Eight particles with springs and Coulomb repulsion: the lowest level of each permutation symmetry

Eight particles of equal mass move in the three-dimensional continuum at zero total momentum, with H = Σpᵢ²/2m + Σv(rᵢⱼ) over 28 pairs and v(r) = r² + 3/r. Units are ħ = m = 1. Functions of their positions are sorted by Young diagrams, from the symmetric [8] to the antisymmetric [1,1,1,1,1,1,1,1]. Bound the bottom E of the spectrum for each diagram with at most four rows. Which orderings follow?

Bounds are rounded outwards (lower ones down, upper ones up). Gaps come from the printed numbers.

Pairs. At zero total momentum H is the sum over pairs of ap² + v with a = 2/8 (Hall–Post), so an even pair is above that operator's lowest even level, and an odd pair above its lowest odd one. These are at least 4.838 and 5.217. On average, even pairs outnumber odd ones by the diagram's content, Σ(column − row).
Stars. H is also half the sum, over each choice of a central particle, of the others moving independently around it in ap² + v with a = 1/7 (Lévy-Leblond). They must fill its levels as if each column of the diagram were one kind of fermion. Let Fₙ be the sum of the lowest n states; labels such as 1p count the levels within a partial wave. A column of length n then contributes [(8 − n)Fₙ + nFₙ₋₁]/2. The lowest states are at or above 4.608 (1s) and 4.830 (1p ×3).
diagram | content | even, odd pairs | pairs: E ≥
[8] | 28 | 28, 0 | 135.4
[7,1] | 20 | 24, 4 | 136.9
[6,2] | 14 | 21, 7 | 138.1
[6,1,1] | 12 | 20, 8 | 138.4
[5,3] | 10 | 19, 9 | 138.8
[5,2,1] | 7 | 17.5, 10.5 | 139.4
[5,1,1,1] | 4 | 16, 12 | 140.0
[4,4] | 8 | 18, 10 | 139.2
[4,3,1] | 4 | 16, 12 | 140.0
[4,2,2] | 2 | 15, 13 | 140.3
[4,2,1,1] | 0 | 14, 14 | 140.7
[3,3,2] | 0 | 14, 14 | 140.7
[3,3,1,1] | −2 | 13, 15 | 141.1
[3,2,2,1] | −4 | 12, 16 | 141.5
[2,2,2,2] | −8 | 10, 18 | 142.2
Stars beat pairs for none of these; for [2,2,2,2] they give 4 F₄ + 4 F₃ ≥ 133.4.

Upper bounds come from one determinant for each column, a product that has exactly that symmetry because the columns fill nested sets of oscillator orbitals, the lowest being exp(−r²/2s), filled in the order x, y, z, xx, xy, xz, yy, …. With Q quanta, their internal kinetic energy is (Q + 10.5)/2s, and their potential energy is a sum of Talmi integrals Iₖ, the means of v in the densities r²ᵏ exp(−r²/2s). As v is convex in r², any tangent α + λr² lies below it, and that solvable problem bounds E from the same side (envelope theory). The gap to the best lower bound is relative to the trial state's kinetic energy.
diagram | Q | ⟨V⟩ | s | E ≤ | envelope: E ≥ | gap
[8] | 0 | 28I₀ | 0.612 | 145.7 | 121.0 | 120%
[7,1] | 1 | 24I₀ + 4I₁ | 0.569 | 147.1 | 123.0 | 101%
[6,2] | 2 | (83/4)I₀ + (13/2)I₁ + (3/4)I₂ | 0.534 | 148.6 | 125.1 | 90%
[6,1,1] | 2 | 20I₀ + 8I₁ | 0.533 | 148.1 | 125.1 | 83%
[5,3] | 3 | (73/4)I₀ + (15/2)I₁ + (9/4)I₂ | 0.505 | 150.3 | 127.3 | 86%
[5,2,1] | 3 | 17I₀ + 10I₁ + I₂ | 0.503 | 149.5 | 127.3 | 75%
[5,1,1,1] | 3 | 16I₀ + 12I₁ | 0.501 | 148.8 | 127.3 | 65%
[4,4] | 4 | (33/2)I₀ + 7I₁ + (9/2)I₂ | 0.481 | 152.3 | 129.6 | 87%
[4,3,1] | 4 | (59/4)I₀ + (21/2)I₁ + (11/4)I₂ | 0.478 | 151.0 | 129.6 | 73%
[4,2,2] | 4 | 14I₀ + 12I₁ + 2I₂ | 0.476 | 150.5 | 129.6 | 67%
[4,2,1,1] | 4 | (53/4)I₀ + (27/2)I₁ + (5/4)I₂ | 0.475 | 150.0 | 129.6 | 61%
[3,3,2] | 5 | 12I₀ + 12I₁ + 4I₂ | 0.454 | 152.0 | 132.0 | 66%
[3,3,1,1] | 5 | (45/4)I₀ + (27/2)I₁ + (13/4)I₂ | 0.453 | 151.5 | 132.0 | 61%
[3,2,2,1] | 5 | (21/2)I₀ + 15I₁ + (5/2)I₂ | 0.452 | 151.0 | 132.0 | 55%
[2,2,2,2] | 6 | (31/4)I₀ + (33/2)I₁ + (15/4)I₂ | 0.431 | 151.7 | 134.5 | 50%

What follows. The bounds order 0 of the 105 pairs of diagrams.